Effective mass along ∇x from the ground state's density, in a face-centred cubic lattice with space group Fm3̄m

In the infinite continuum, H = −∇² + (∇²√ρ)/√ρ has ground state √ρ, where

ρ = 1 + 0.3 C₁
C₁ = cos 3x cos y cos z + cyclic

For small k along ∇x the lowest band is φ|k|². Bound φ = m/m*, which is also a mean-field condensate's superfluid fraction at this density. “+ cyclic” adds the two images, under x → y → z → x, of all the terms before it in its sum.

Bounds are rounded outwards (lower ones down, upper ones up). Percentages come from the printed numbers.

For periodic u, the state √ρ exp(iκ(x + u)) has energy κ²J, where J = ⟨ρ|∇(x + u)|²⟩ is a mean over the cell. The best u is exact to order κ², so φ = min J. Term by term, 0.1 ≤ ρ ≤ 1.9, so φ ≥ 0.1. By Cauchy–Schwarz, any conserved current also gives a lower bound. A uniform one gives φ ≥ 1/⟨1/ρ⟩ ≥ 0.95, and straight streamlines (Leggett) the mean of each line's harmonic mean, φ ≥ 0.95. At fixed x, ρ averages to 1, so no u(x) improves on φ ≤ 1.

Any u has a residual r = ∇·ρ∇(x + u), and correcting it would lower J by exactly ⟨r (−∇·ρ∇)⁻¹ r⟩. Replacing ρ there by its extremes puts the minimum between J − R/0.1 and J − R/1.9, where R = ⟨r (−∇²)⁻¹ r⟩. These 17 waves are needed, with −∇²f = tf:

wave | t | mean square
f₁ = sin 3x cos y cos z | 11 | 1/8
f₂ = sin x cos 3y cos z + sin x cos y cos 3z | 11 | 1/4
f₃ = sin 2x | 4 | 1/2
f₄ = sin 2x cos 2y + sin 2x cos 2z | 8 | 1/2
f₅ = sin 2x cos 2y cos 2z | 12 | 1/8
f₆ = sin 4x cos 2y + sin 4x cos 2z | 20 | 1/2
f₇ = sin 2x cos 4y + sin 2x cos 4z | 20 | 1/2
f₈ = sin 4x cos 2y cos 2z | 24 | 1/8
f₉ = sin 2x cos 4y cos 2z + sin 2x cos 2y cos 4z | 24 | 1/4
f₁₀ = sin 4x cos 4y + sin 4x cos 4z | 32 | 1/2
f₁₁ = sin 6x | 36 | 1/2
f₁₂ = sin 4x cos 4y cos 2z + sin 4x cos 2y cos 4z | 36 | 1/4
f₁₃ = sin 2x cos 4y cos 4z | 36 | 1/8
f₁₄ = sin 6x cos 2y + sin 6x cos 2z | 40 | 1/2
f₁₅ = sin 2x cos 6y + sin 2x cos 6z | 40 | 1/2
f₁₆ = sin 6x cos 2y cos 2z | 44 | 1/8
f₁₇ = sin 2x cos 6y cos 2z + sin 2x cos 2y cos 6z | 44 | 1/4

∇x·∇C₁ = −3 f₁ − f₂. So u = 0 has r = −0.9 f₁ − 0.3 f₂ and R = 0.9²×(1/8)/11 + 0.3²×(1/4)/11 ≈ 0.01125, giving 0.887 ≤ φ ≤ 0.995, which gains nothing from below. Next vary u in f₁ and f₂.

−∇·(C₁∇f₁) = (1/2) f₄ + (3/2) f₅ + (5/4) f₆ + (5/4) f₇ + 3 f₈ + (3/2) f₉ + 2 f₁₀ + (9/4) f₁₁ + (9/4) f₁₂ + (5/2) f₁₄ + (11/4) f₁₆
−∇·(C₁∇f₂) = (1/2) f₃ + (5/4) f₆ − (5/4) f₇ + 3 f₈ + (3/2) f₉ + 2 f₁₀ + (9/4) f₁₂ + (9/2) f₁₃ + (5/2) f₁₅ + (11/4) f₁₇

With coefficients c₁ and c₂, J = 1 + 0.225 c₁ + 0.15 c₂ + 1.375 c₁² + 2.75 c₂². Near its minimum, u = −0.082 f₁ − 0.027 f₂ has J ≈ 0.98875 and
r = 0.002 f₁ − 0.003 f₂ + 0.00405 f₃ + 0.0123 f₄ + 0.0369 f₅ + 0.040875 f₆ + 0.020625 f₇ + 0.0981 f₈ + 0.04905 f₉ + 0.0654 f₁₀ + 0.05535 f₁₁ + 0.073575 f₁₂ + 0.03645 f₁₃ + 0.0615 f₁₄ + 0.02025 f₁₅ + 0.06765 f₁₆ + 0.022275 f₁₇.
Then R ≈ 0.000373 (its largest parts being 18% from f₁₀, 13% from f₈ and 13% from f₁₄), so 0.9850 ≤ φ ≤ 0.9886. The best u has the symmetry of ∇x·∇ρ, and all such waves up to a cutoff give:

symmetrized waves in u | J ≤ | φ ≥ | φ ≤ | width/(1 − φ) | time
5 with t ≤ 11 | 0.9888 | 0.9851 | 0.9886 | 30% | 1 ms
11 with t ≤ 20 | 0.9887 | 0.9856 | 0.9886 | 26% | 0.9 ms
25 with t ≤ 40 | 0.98836 | 0.98785 | 0.98833 | 4.1% | 1 ms
58 with t ≤ 75 | 0.988293 | 0.988205 | 0.988289 | 0.72% | 2 ms
131 with t ≤ 136 | 0.988279 | 0.988266 | 0.988279 | 0.11% | 2 ms
292 with t ≤ 243 | 0.9882765 | 0.9882752 | 0.9882765 | 0.011% | 7 ms
647 with t ≤ 419 | 0.98827622 | 0.98827613 | 0.98827621 | 0.00068% | 26 ms

So 1.01186286 ≤ m*/m ≤ 1.01186295. Second order in ρ − 1 gives 1 − 0.01125, which is provably too high, by about 4.0% of 1 − φ.

Changing the modulation gives:

ρ | second order | certified φ
1 + 0.15 C₁ | 0.9972 | [0.9971, 0.9972]